Random isotopes in a harmonic rhombic chain: the zero-point energy

Atoms of mass 1 on the infinite rhombic chain (each hub A is linked to the next through two B sites in parallel) have one displacement x each. An A site (1/3 of all) has 4 neighbours, and a B site has 2 neighbours. A bond costs ½K(x_i − x_j)², with K = 1. Independently, with probability 1/5, each A atom has its mass multiplied by 3.
Bound the quantum ground-state energy per atom, e, with ħ = 1.

Bounds and ranges, including those in percent, are rounded outwards (lower ends down, upper ends up). Gaps and other percentages come from the printed bounds.

Let ξ = 1 or 1/3 be the factor on an A atom's inverse mass, so that ξ_k = ⟨ξᵏ⟩ = 13/15, 37/45, 109/135, 65/81. With D the force-constant matrix in mass-weighted coordinates, e = ½ tr √D per atom. This is 0.749841 to 0.749878 if every ξ = 1, and 0.621640 to 0.621669 if every ξ = 1/3. It is jointly concave in the ξ's and, as a trace norm, jointly convex in their square roots. By Jensen's inequality, the uniform crystal with ξ = 13/15 gives e ≤ 0.72844, and that with ξ = 0.838 ≤ ⟨√ξ⟩² gives e ≥ 0.72359. With Φ the force constants, D has the spectrum of D′ = √Φ M⁻¹ √Φ, which is linear in the ξ's. Raising one ξ lowers D′^(−1/2), and with it the slope of e in any other, so e is also concave in the probability. Two pure domains thus give e ≥ 4/5 × 0.749841 + 1/5 × 0.621640 ≥ 0.72420.

At most μ₀ = 1 mode per atom can have ω > 0. The moments μ_k = tr Dᵏ per atom are sums over closed walks on the atoms. Staying has the weight 4/m on A and 2/m on B, and stepping along a bond −K/m. Using one A atom j times brings a factor ξ_j:
μ₁ = 4/3 + (4/3)ξ₁ = 112/45
μ₂ = 8/3 + (8/3)ξ₁ + (16/3)ξ₂ = 1264/135
μ₃ = 16/3 + 8ξ₁ + 16ξ₂ + (64/3)ξ₃ = 17272/405
μ₄ = 32/3 + (64/3)ξ₁ + (160/3)ξ₂ + (16/3)ξ₁² + (256/3)ξ₃ + (256/3)ξ₄ = 1302416/6075

Now 2e sums ω over the modes, and μ_k sums ω²ᵏ. By Hölder's inequality, e ≤ ½√(μ₀μ₁) ≤ 0.7889 and e ≥ ½√(μ₁³/μ₂) ≥ 0.6416. Polynomials that are nonnegative for ω ≥ 0 and have no odd power beyond ω, summed over the modes, do better:
(ω − 1)²(ω − 2)²(ω² + 6ω + 11) = ω⁶ − 12ω⁴ + 75ω² − 108ω + 44 ≥ 0, so 216e ≤ 44μ₀ + 75μ₁ − 12μ₂ + μ₃, or e ≤ 0.7452.
ω(ω − 1.5)²(ω − 2.5)²(316ω³ + 2528ω² + 7201ω + 7680) = 316ω⁸ − 5597ω⁶ + 36387.25ω⁴ − 129135.9375ω² + 108000ω ≥ 0, so 216000e ≥ 129135.9375μ₁ − 36387.25μ₂ + 5597μ₃ − 316μ₄, or e ≥ 0.7021.

Such polynomials with n double roots need the moments up to μ_2n, and the best roots are Gauss nodes. The moments are exact, from an expansion in the fluctuations of ξ with the listed number of terms.
n | μ_2n/μ_(2n−1) | terms | e ≥ | e ≤ | gap/upper bound | seconds from n − 1 to n
2 | 5.03 | 22 | 0.706 | 0.742 | 4.9% | 0.002
3 | 5.41 | 46 | 0.7133 | 0.7315 | 2.5% | 0.002
4 | 5.54 | 80 | 0.7186 | 0.7281 | 1.3% | 0.002
5 | 5.62 | 136 | 0.7202 | 0.7268 | 0.91% | 0.002
6 | 5.67 | 216 | 0.7214 | 0.7260 | 0.63% | 0.003
8 | 5.74 | 536 | 0.72263 | 0.72527 | 0.36% | 0.004
10 | 5.79 | 1224 | 0.72322 | 0.72492 | 0.23% | 0.007
12 | 5.82 | 2720 | 0.72354 | 0.72473 | 0.16% | 0.01
14 | 5.84 | 5824 | 0.72374 | 0.72462 | 0.12% | 0.02
16 | 5.86 | 12320 | 0.72387 | 0.72454 | 0.092% | 0.05
The moments haven't caught up with the lower bound from uniform crystals, and 0.72420 ≤ e ≤ 0.72454.

The random mixture lies at most 0.047% above two pure domains. At other probabilities, with n = 15 or the domains for the lower bound:
probability | μ₁ | μ₂ | e ≥ | e ≤ | excess over domains
0.1 | 116/45 | 1352/135 | 0.73702 (domains) | 0.73736 | at most 0.047%
0.25 | 22/9 | 244/27 | 0.71779 (domains) | 0.71819 | at most 0.056%
0.5 | 20/9 | 200/27 | 0.68574 (domains) | 0.68618 | at most 0.065%
0.75 | 2 | 52/9 | 0.65369 (domains) | 0.65411 | at most 0.065%
0.9 | 28/15 | 4.8 | 0.63446 (domains) | 0.63482 | at most 0.057%